Density-matrix conditions for an octagonal bipyramid in the Hubbard model

The 10 sites have one orbital each, and the 24 bonds are 1–2–…–9, 1–8, 1–9, 1–10, 2–9, 2–10, 3–9, 3–10, 4–9, 4–10, 5–9, 5–10, 6–9, 6–10, 7–9, 7–10 and 8–10. The Hamiltonian is H = −t Σ hᵢⱼ + U Σ nᵢ↑nᵢ↓, where hᵢⱼ = Σσ (c†ᵢσ cⱼσ + h.c.) hops along a bond. Here t = 1 and U = 4, so energies are in units of t.

We bound E₀, the lowest energy of this finite lattice model with eight electrons and any spin, by minimizing ⟨H⟩ under conditions that every two-electron density matrix obeys. The dual solutions are verified in interval arithmetic.

Bounds are rounded outwards (lower ones down, upper ones up). Gaps, gains and their percentages come from the printed numbers.

The one-electron levels are −5.123, −1.414 (twice), 0 (three times), 1.414 (twice), 2 and 3.123, so eight free electrons leave an open shell, with two in the three orbitals at 0. The best determinant found, which breaks spin symmetry with |n↑ − n↓| up to 0.63, gives E₀ ≤ −10.618 and a Lanczos vector of spin 0 over 44,100 determinants gives E₀ ≤ −11.749, a correlation energy of 1.131.

Averaged over spin rotations and the 32 permutations of the sites that preserve H, the one- and two-electron density matrices have 176 distinct entries, which fix ⟨H⟩ and are tied by ⟨Σnᵢ⟩ = 8 and ⟨c†c(Σnᵢ − 8)⟩ = 0. Condition D asks for ⟨A†A⟩ ≥ 0 for every combination A of products cc, which gives blocks of 55 singlet and 45 triplet pairs. Alone, it lets all 28 electron pairs take the ground state of two electrons with the one-body terms divided by 7. That energy is at least −1.3264 for a singlet and −0.9340 for a triplet, so E₀ ≥ 28×(−1.3264) = −37.1392. This puts 7.49 electrons in one orbital.

Q does the same for c†c†, and G for c†c less a constant, with 100 charge and 100 spin operators. T1 and T2 ask for ⟨A†A + AA†⟩ ≥ 0 with A made of ccc or of c†cc, in which three-electron terms cancel; T2 has 1000 spin-½ and 450 spin-3/2 operators. Symmetry splits the blocks further.

conditions | largest block | seconds | E₀ ≥ | gap/correlation energy
DQ | 16 | 0.1 | −14.042 | 203%
DG | 22 | 0.3 | −12.640 | 79%
DQG | 22 | 0.4 | −12.554 | 71%
DQG + T1 | 63 | 1.3 | −12.277 | 47%
DQG + T2 terms within a bond | 27 | 0.4 | −12.547 | 71%
DQG + T2 terms on any two sites | 60 | 0.7 | −12.513 | 68%
DQG + T1 + T2 | 192 | 12 | −12.105 | 31%

The optima found violate the missing conditions by these lowest eigenvalues, for A with a unit vector of coefficients over distinct products of spin orbitals.

optimum | Q (singlet, triplet) | G (charge, spin) | T1 (spin ½, 3/2) | T2 (spin ½, 3/2)
D | −2.8, −2.8 | −2.7, −22 | −2.9, −2.9 | −22, −22
DQ | imposed | −0.26, −0.34 | −0.087, −0.044 | −0.37, −0.38
DG | −0.063, −0.0044 | imposed | −0.076, −0.028 | −0.091, −0.034
DQG | imposed | imposed | −0.055, −0.022 | −0.062, −0.030
DQG + T1 | imposed | imposed | imposed | −0.022, −0.014

A most violated T2 operator at the DQG optimum has 1%, 52% and 47% of its weight on one, two and three sites. Of the 0.449 that T1 and T2 gain together, T1 alone brings 62% and T2 within bonds 2%. Taking one block out of DQG lowers its unrounded bound by 0.546 for D's singlets, 0.441 for G's spin block, 0.085 for Q's singlets, 0.068 for G's charge block and 0.026 for D's triplets, and by under 0.001 for Q's triplets. Some of the uncertified optimal moments compare with the symmetry-averaged trial state's as follows.

moment | DQ | DQG | all five | trial state
⟨n₁⟩ | 0.796 | 0.788 | 0.792 | 0.784
⟨n₉⟩ | 0.816 | 0.847 | 0.831 | 0.863
⟨n₁↑n₁↓⟩ | 0.018 | 0.043 | 0.055 | 0.067
⟨n₉↑n₉↓⟩ | 0.014 | 0.051 | 0.063 | 0.080
⟨h₁₂⟩ | 0.931 | 0.888 | 0.883 | 0.899
⟨h₁₉⟩ | 0.455 | 0.453 | 0.457 | 0.459
⟨S₁·S₂⟩ | −0.326 | −0.194 | −0.179 | −0.162
⟨S₁·S₉⟩ | −0.092 | −0.051 | −0.061 | −0.080
natural occupation 3 | 1.912 | 1.812 | 1.805 | 1.820
natural occupation 4 | 0.857 | 0.937 | 0.916 | 1.000
natural occupation 5 | 0.534 | 0.568 | 0.583 | 0.554
natural occupation 6 | 0.534 | 0.568 | 0.583 | 0.554

As the electron number N varies, the first three rungs give these lower bounds.

N | best determinant | trial spin | E₀ ≤ | DQ | DG | DQG | last gap/correlation energy
4 | −11.990 | 1 | −12.254 | −12.679 | −12.359 | −12.354 | 38%
5 | −12.156 | 1/2 | −12.836 | −13.731 | −13.169 | −13.089 | 37%
6 | −12.211 | 0 | −13.297 | −14.582 | −13.590 | −13.540 | 22%
7 | −11.516 | 1/2 | −12.658 | −14.516 | −13.280 | −13.202 | 48%
8 | −10.618 | 0 | −11.749 | −14.042 | −12.640 | −12.554 | 71%
9 | −9.904 | 1/2 | −10.836 | −13.220 | −11.591 | −11.546 | 76%
10 | −7.207 | 0 | −8.441 | −11.452 | −9.819 | −9.591 | 93%